A one-dimensional cluster A₆B with contact forces

The real line holds six bosons A of mass 5 and one particle B of mass 1. H = Σpᵢ²/2mᵢ + Σgᵢⱼδ(xᵢ − xⱼ) over 21 pairs (ħ = 1), where g(AA) = −1 and g(AB) = −1. Is A₆B stable, and where is the bottom E of its spectrum?

Decimal bounds, including those on the margin of stability, are rounded outwards (lower ones down, upper ones up). Percentages come from the printed bounds.

A pair of reduced mass μ has the cusp exp(−κ|x|), with κ = −μg: κ(AA) = 1 × 5/2 = 5/2 and κ(AB) = 1 × 5/6 = 5/6. So A₂ is bound at −½ × 5/2 × 1 = −5/4 and AB is bound at −½ × 5/6 × 1 = −5/12.

Hall–Post: the internal kinetic energy is the sum of the pairs' relative ones with weights (mᵢ + mⱼ)/31, and each weight divides that pair's energy. That gives E ≥ −15 × (5/4)/(10/31) − 6 × (5/12)/(6/31) = −1705/24 ≥ −71.0417.

Barta: E is at least the least Hψ/ψ of any positive ψ. The product ψ of the 21 cusps cancels every δ, and decays in each gap at the rate a = Σκ of the pairs spanning it. With vᵢ = −∂ᵢ ln ψ/mᵢ, the four orderings up to reflection have
ordering | a | v | Hψ/ψ = −Σ½mv² | probability
AAAAAAB | 40/3, 65/3, 25, 70/3, 50/3, 5 | −8/3, −5/3, −2/3, 1/3, 4/3, 7/3, 5 | −160/9 − 125/18 − 10/9 − 5/18 − 40/9 − 245/18 − 25/2 = −170/3 | 104/187
AAAAABA | 40/3, 65/3, 25, 70/3, 50/3, 40/3 | −8/3, −5/3, −2/3, 1/3, 4/3, 10/3, 8/3 | −160/9 − 125/18 − 10/9 − 5/18 − 40/9 − 50/9 − 160/9 = −485/9 | 39/187
AAAABAA | 40/3, 65/3, 25, 70/3, 65/3, 40/3 | −8/3, −5/3, −2/3, 1/3, 5/3, 5/3, 8/3 | −160/9 − 125/18 − 10/9 − 5/18 − 25/18 − 125/18 − 160/9 = −470/9 | 30/187
AAABAAA | 40/3, 65/3, 25, 25, 65/3, 40/3 | −8/3, −5/3, −2/3, 0, 2/3, 5/3, 8/3 | −160/9 − 125/18 − 10/9 − 10/9 − 125/18 − 160/9 = −155/3 | 14/187
The least value, in AAAAAAB, proves E ≥ −170/3 ≥ −56.6667. The probabilities go as 1/Πa, halved for AAABAAA with no separate mirror image, and averaging gives E ≤ −55.

The v need not be a gradient. Squaring ∂ᵢ + mᵢvᵢ proves E ≥ −max Σ½mv² whenever the separation speeds of two neighbours, before and after their exchange, add up to at least −2g: 2 for AA and 2 for AB. The optimum rounds to this, with v reversed and negated in mirror images.
ordering | v | Σ½mv²
AAAAAAB | −2.66, −1.66, −0.66, 0.34, 1.34, 2.34, 4.67 | 55.03845
AAAAABA | −2.68, −1.68, −0.68, 0.32, 1.32, 3.12, 2.79 | 55.10745
AAAABAA | −2.71, −1.71, −0.71, 0.29, 1.56, 1.76, 2.76 | 55.1458
AAABAAA | −2.73, −1.73, −0.73, 0, 0.73, 1.73, 2.73 | 54.8935
In AAAAAAB, for instance, AA has 2 × 1 = 2 and AB has 2.33 − 0.33 = 2 with AAAAABA. Hence E ≥ −55.1458.

For an upper bound, let the rate in a gap depend freely on the two groups that it separates: a = 13.5 for A–A₅B, 4.7 for B–A₆, 21.8 for A₂–A₄B, 16.6 for AB–A₅, 25.1 for A₃–A₃B and 23.4 for A₂B–A₄.
ordering | probability | v | Σ½mv² | contacts Σga
AAAAAAB | 0.5758 | −2.7, −1.66, −0.66, 0.34, 1.36, 2.38, 4.7 | 56.32 | −13.5 − 21.8 − 25.1 − 23.4 − 16.6 − 4.7 = −105.1
AAAAABA | 0.2005 | −2.7, −1.66, −0.66, 0.34, 1.36, 3.1, 2.7 | 54.15 | −13.5 − 21.8 − 25.1 − 23.4 − 16.6 − 13.5 = −113.9
AAAABAA | 0.1526 | −2.7, −1.66, −0.66, 0.34, 1.6, 1.66, 2.7 | 52.89 | −13.5 − 21.8 − 25.1 − 23.4 − 21.8 − 13.5 = −119.1
AAABAAA | 0.0711 | −2.7, −1.66, −0.66, 0, 0.66, 1.66, 2.7 | 52.41 | −13.5 − 21.8 − 25.1 − 25.1 − 21.8 − 13.5 = −120.8
The unrounded entries give E ≤ −55.0351, and sums of 3, 8 and 24 such functions, which lack in–out correlation between identical particles, give −55.0371, −55.0385 and −55.0392 (0.83 s).

Against E ≤ −55.0392, relative gaps are 29% for Hall–Post, 3.0% for Barta and 0.034% for the unrounded v, whose bound is −55.0578 (20 ms). Uncertified, the optimum's multipliers (and the trial state) give probability 0.586 (0.576) to AAAAAAB, 0.197 (0.201) to AAAAABA and 0.148 (0.152) to AAAABAA, the trial state's three likeliest orderings, while ⟨δ⟩ is 6.05 (6.06) for AA and 3.23 (3.21) for AB.

The same bound on the fragments gives thresholds of −175/4 for B + A₆, at least −32.9572 for A + A₅B, −305/12 for AB + A₅, at least −18.9428 for A₂ + A₄B, at least −15.1724 for A₂B + A₄ and at least −13.0145 for A₃ + A₃B. So A₆B is stable, by at least 11.2892 and at most 11.3078, against B + A₆.